Local energies for atoms coupled to cavities on a graph of eight sites and eleven bonds

The bonds ⟨ij⟩ are 1–2, 1–3, 2–4, 2–5, 2–6, 3–4, 3–5, 3–6, 5–7, 6–8, 7–8. N bosonic excitations hop by −Σ t(bᵢ†bⱼ + bⱼ†bᵢ). On sites 1, 4, 7 and 8 a two-level atom holds at most one, at energy δ, and elsewhere a cavity holds any number, at energy 0. Enclose the lowest eigenvalue E₀ for
  (a) N = 2; t = 2 on 2–5, 2–6, 3–5, 3–6 and 3 elsewhere; δ = −2
  (b) N = 2; t = 1; δ = 4

Bounds are rounded outwards (lower ones down, upper ones up). Percentages come from the rounded numbers as printed.

(a) Use the symmetric wavefunction ψ of the N positions, labelled by the sites' occupations. A hop from a site with n bosons then carries a factor n. No off-diagonal element is positive, so by Perron–Frobenius some ground state is nonnegative and has every symmetry. Up to the site permutations (1 4), (2 3) and (5 6)(7 8), the amplitudes (with their weights) are ψ₁ on 11000000 (8), ψ₂ on 10010000 (2), ψ₃ on 10001000 (8), ψ₄ on 10000010 (8), ψ₅ on 02000000 (2), ψ₆ on 01100000 (2), ψ₇ on 01001000 (8), ψ₈ on 01000010 (8), ψ₉ on 00002000 (2), ψ₁₀ on 00001100 (2), ψ₁₁ on 00001010 (4), ψ₁₂ on 00001001 (4), ψ₁₃ on 00000011 (2). The weight w counts the configurations that share an amplitude, times N!/Π nᵢ!. H is symmetric for the squared norm Σ wψ², and ⟨H⟩ = Σ wψ(Hψ)/Σ wψ². On the amplitudes, H acts as
  (Hψ)₁ = −2ψ₁ − 3ψ₂ − 4ψ₃ − 3ψ₅ − 3ψ₆
  (Hψ)₂ = −12ψ₁ − 4ψ₂
  (Hψ)₃ = −4ψ₁ − 2ψ₃ − 3ψ₄ − 6ψ₇
  (Hψ)₄ = −3ψ₃ − 7ψ₄ − 6ψ₈
  (Hψ)₅ = −12ψ₁ − 8ψ₇
  (Hψ)₆ = −12ψ₁ − 8ψ₇
  (Hψ)₇ = −6ψ₃ − 2ψ₅ − 2ψ₆ − 3ψ₈ − 2ψ₉ − 2ψ₁₀
  (Hψ)₈ = −6ψ₄ − 3ψ₇ − 5ψ₈ − 2ψ₁₁ − 2ψ₁₂
  (Hψ)₉ = −8ψ₇ − 6ψ₁₁
  (Hψ)₁₀ = −8ψ₇ − 6ψ₁₂
  (Hψ)₁₁ = −4ψ₈ − 3ψ₉ − 2ψ₁₁ − 3ψ₁₂
  (Hψ)₁₂ = −4ψ₈ − 3ψ₁₀ − 3ψ₁₁ − 2ψ₁₂ − 3ψ₁₃
  (Hψ)₁₃ = −6ψ₁₂ − 4ψ₁₃
The row sums are −15, −16, −15, −16, −20, −20, −17, −18, −14, −14, −12, −15, −10, so E₀ ≥ −20 (Gershgorin).

For any positive ψ, the lowest level is a weighted average of the entry-by-entry ratios Hψ/ψ, as the overlap of ψ with that nonnegative ground state shows. So the least ratio is a lower bound (Barta), while ⟨H⟩ is an upper bound. ψ = (4, 4, 4, 4, 5, 5, 4, 4, 3, 3, 3, 3, 2) gives Hψ = (−66, −64, −60, −64, −80, −80, −68, −68, −50, −50, −40, −46, −26), with ratios of about −16.5, −16, −15, −16, −16, −16, −17, −17, −16.67, −16.67, −13.33, −15.33, −13. The least gives E₀ ≥ −17, and ⟨H⟩ = (−2112 − 512 − 1920 − 2048 − 800 − 800 − 2176 − 2176 − 300 − 300 − 480 − 552 − 104)/(128 + 32 + 128 + 128 + 50 + 50 + 128 + 128 + 18 + 18 + 36 + 36 + 8) = −595/37 ≤ −16.0810.

ψ = (15, 15, 14, 15, 19, 19, 16, 16, 12, 12, 10, 11, 6) gives Hψ = (−245, −240, −229, −243, −308, −308, −256, −260, −188, −194, −153, −170, −90), with ratios of about −16.33, −16, −16.36, −16.2, −16.21, −16.21, −16, −16.25, −15.67, −16.17, −15.3, −15.45, −15. The least gives E₀ ≥ −229/14 ≥ −16.3572, and ⟨H⟩ = (−29400 − 7200 − 25648 − 29160 − 11704 − 11704 − 32768 − 33280 − 4512 − 4656 − 6120 − 7480 − 1080)/(1800 + 450 + 1568 + 1800 + 722 + 722 + 2048 + 2048 + 288 + 288 + 400 + 484 + 72) ≤ −16.1317.

Hence −16.3572 ≤ E₀ ≤ −16.1317, a gap of 1.9% of the trial energy's depth below the best unsymmetrized configuration (at −4). Numerically (uncertified) E₀ ≈ −16.1411, so the lower bound has 96% of the slack.

(b) Now
  (Hψ)₁ = 4ψ₁ − ψ₂ − 2ψ₃ − ψ₅ − ψ₆
  (Hψ)₂ = −4ψ₁ + 8ψ₂
  (Hψ)₃ = −2ψ₁ + 4ψ₃ − ψ₄ − 2ψ₇
  (Hψ)₄ = −ψ₃ + 7ψ₄ − 2ψ₈
  (Hψ)₅ = −4ψ₁ − 4ψ₇
  (Hψ)₆ = −4ψ₁ − 4ψ₇
  (Hψ)₇ = −2ψ₃ − ψ₅ − ψ₆ − ψ₈ − ψ₉ − ψ₁₀
  (Hψ)₈ = −2ψ₄ − ψ₇ + 3ψ₈ − ψ₁₁ − ψ₁₂
  (Hψ)₉ = −4ψ₇ − 2ψ₁₁
  (Hψ)₁₀ = −4ψ₇ − 2ψ₁₂
  (Hψ)₁₁ = −2ψ₈ − ψ₉ + 4ψ₁₁ − ψ₁₂
  (Hψ)₁₂ = −2ψ₈ − ψ₁₀ − ψ₁₁ + 4ψ₁₂ − ψ₁₃
  (Hψ)₁₃ = −2ψ₁₂ + 8ψ₁₃
The row sums are −1, 4, −1, 4, −8, −8, −7, −2, −6, −6, 0, −1, 6, so E₀ ≥ −8.

ψ = (1, 1, 1, 1, 3, 3, 3, 1, 3, 3, 1, 1, 1) gives Hψ = (−5, 4, −5, 4, −16, −16, −15, −4, −14, −14, −2, −3, 6), with ratios of about −5, 4, −5, 4, −5.33, −5.33, −5, −4, −4.67, −4.67, −2, −3, 6. The least gives E₀ ≥ −16/3 ≥ −5.3334, and ⟨H⟩ = (−40 + 8 − 40 + 32 − 96 − 96 − 360 − 32 − 84 − 84 − 8 − 12 + 12)/(8 + 2 + 8 + 8 + 18 + 18 + 72 + 8 + 18 + 18 + 4 + 4 + 2) = −200/47 ≤ −4.2553.

ψ = (3, 1, 3, 1, 10, 10, 9, 2, 8, 8, 2, 2, 1) gives Hψ = (−15, −4, −13, 0, −48, −48, −44, −9, −40, −40, −6, −7, 4), with ratios of about −5, −4, −4.33, 0, −4.8, −4.8, −4.89, −4.5, −5, −5, −3, −3.5, 4. The least gives E₀ ≥ −5, and ⟨H⟩ = (−360 − 8 − 312 − 960 − 960 − 3168 − 144 − 640 − 640 − 48 − 56 + 8)/(72 + 2 + 72 + 8 + 200 + 200 + 648 + 32 + 128 + 128 + 16 + 16 + 2) = −1822/381 ≤ −4.7821.

Hence −5 ≤ E₀ ≤ −4.7821, a gap of 4.6% of the trial energy's depth below the best unsymmetrized configuration (at 0). Numerically E₀ ≈ −4.8151, so the lower bound has 85% of the slack.